Bazley's bounds for two electrons on a ring

Two spin-polarized electrons on a ring have H = ½(p₁² + p₂²) + V, with V = 0.5/r along the chord r, for unit radius. For a radius of 0.5 bohr the energy is E/0.25 hartree. E is the third level with total angular momentum 1.

Bounds are rounded outwards (lower ones down, upper ones up). Gaps and other percentages come from the printed numbers.

Write the state as f(r) times the free state with momenta 0 and 1. On f, H = 1/2 + K + V, and means ⟨…⟩ have the weight r²/(4 − r²)^(1/2) on [0, 2]. Here Krᵏ = ¼k(k + 2) rᵏ − k(k + 1) rᵏ⁻², so Kr² = −6 + 2r² and Kr⁴ = −20r² + 6r⁴. ⟨Krᵏ⟩ = 0 and ⟨r⟩ = μ = (16/3)/π ≈ 1.697653 give ⟨r²⟩ = 3, ⟨r³⟩ = (16/5)μ, ⟨r⁴⟩ = 10, ⟨r⁵⟩ = (384/35)μ, ⟨r⁶⟩ = 35, ⟨r⁷⟩ = (4096/105)μ, ⟨r⁸⟩ = 126 and ⟨r⁹⟩ = (32768/231)μ.

K has eigenfunctions f₀ = 1, f₁ = 1 − (1/3)r² and f₂ = 1 − r² + (1/5)r⁴, at 0, 2 and 6, and ⟨f₁²⟩ = ⟨1 − (2/3)r² + (1/9)r⁴⟩ = 1 − 2 + 10/9 = 1/9 and ⟨f₂²⟩ = ⟨1 − 2r² + (7/5)r⁴ − (2/5)r⁶ + (1/25)r⁸⟩ = 1 − 6 + 14 − 14 + 126/25 = 1/25. If P projects on the first n, Schwarz's inequality gives Bazley's V ≥ P(PV⁻¹P)⁻¹P. K plus this smaller operator is an n × n matrix with all other levels untouched, so its levels are lower bounds. V⁻¹ = r/0.5 needs
⟨f₀|r|f₀⟩ = ⟨r⟩ = μ
⟨f₀|r|f₁⟩ = ⟨r − (1/3)r³⟩ = μ − (16/15)μ = −(1/15)μ
⟨f₁|r|f₁⟩ = ⟨r − (2/3)r³ + (1/9)r⁵⟩ = μ − (32/15)μ + (128/105)μ = (3/35)μ
⟨f₀|r|f₂⟩ = ⟨r − r³ + (1/5)r⁵⟩ = μ − (16/5)μ + (384/175)μ = −(1/175)μ
⟨f₁|r|f₂⟩ = ⟨r − (4/3)r³ + (8/15)r⁵ − (1/15)r⁷⟩ = μ − (64/15)μ + (1024/175)μ − (4096/1575)μ = −(1/63)μ
⟨f₂|r|f₂⟩ = ⟨r − 2r³ + (7/5)r⁵ − (2/5)r⁷ + (1/25)r⁹⟩ = μ − (32/5)μ + (384/25)μ − (8192/525)μ + (32768/5775)μ = (1/33)μ.
Normalized, V⁻¹ ≈ [[3.395, −0.6791, −0.09701], [−0.6791, 2.619, −0.8084], [−0.09701, −0.8084, 2.572]], which is inverted before rounding.
For n = 3, inverting and adding K gives [[0.315, 0.094, 0.042], [0.094, 2.451, 0.145], [0.042, 0.145, 6.436]], with third eigenvalue 6.442 < 12, so E − 1/2 ≥ 6.441.

Rayleigh–Ritz in the same functions gives upper bounds. Here are the bounds on E − 1/2, with gaps relative to V's shift of this level, about 0.563.
n | lower | upper | gap
3 | 6.441 | 6.582 | 25%
4 | 6.505 | 6.568 | 11%
8 | 6.550 | 6.564 | 2.5%
16 | 6.5600 | 6.5632 | 0.57%
32 | 6.56231 | 6.56308 | 0.14%
The last step divides the gap by 0.57/0.14 ≈ 4.1 ≈ 2^2.0, and 98% of the rest is the lower bound's, measured from the middle of the final enclosure. Even functions miss the cusp f′(0)/f(0) = 1/4. Inner projections and Rayleigh–Ritz on 8 powers of r, odd ones included (40 ms), give 6.56306584025 ≤ E − 1/2 ≤ 6.56306584052. Altogether 7.06306584025 ≤ E ≤ 7.06306584052.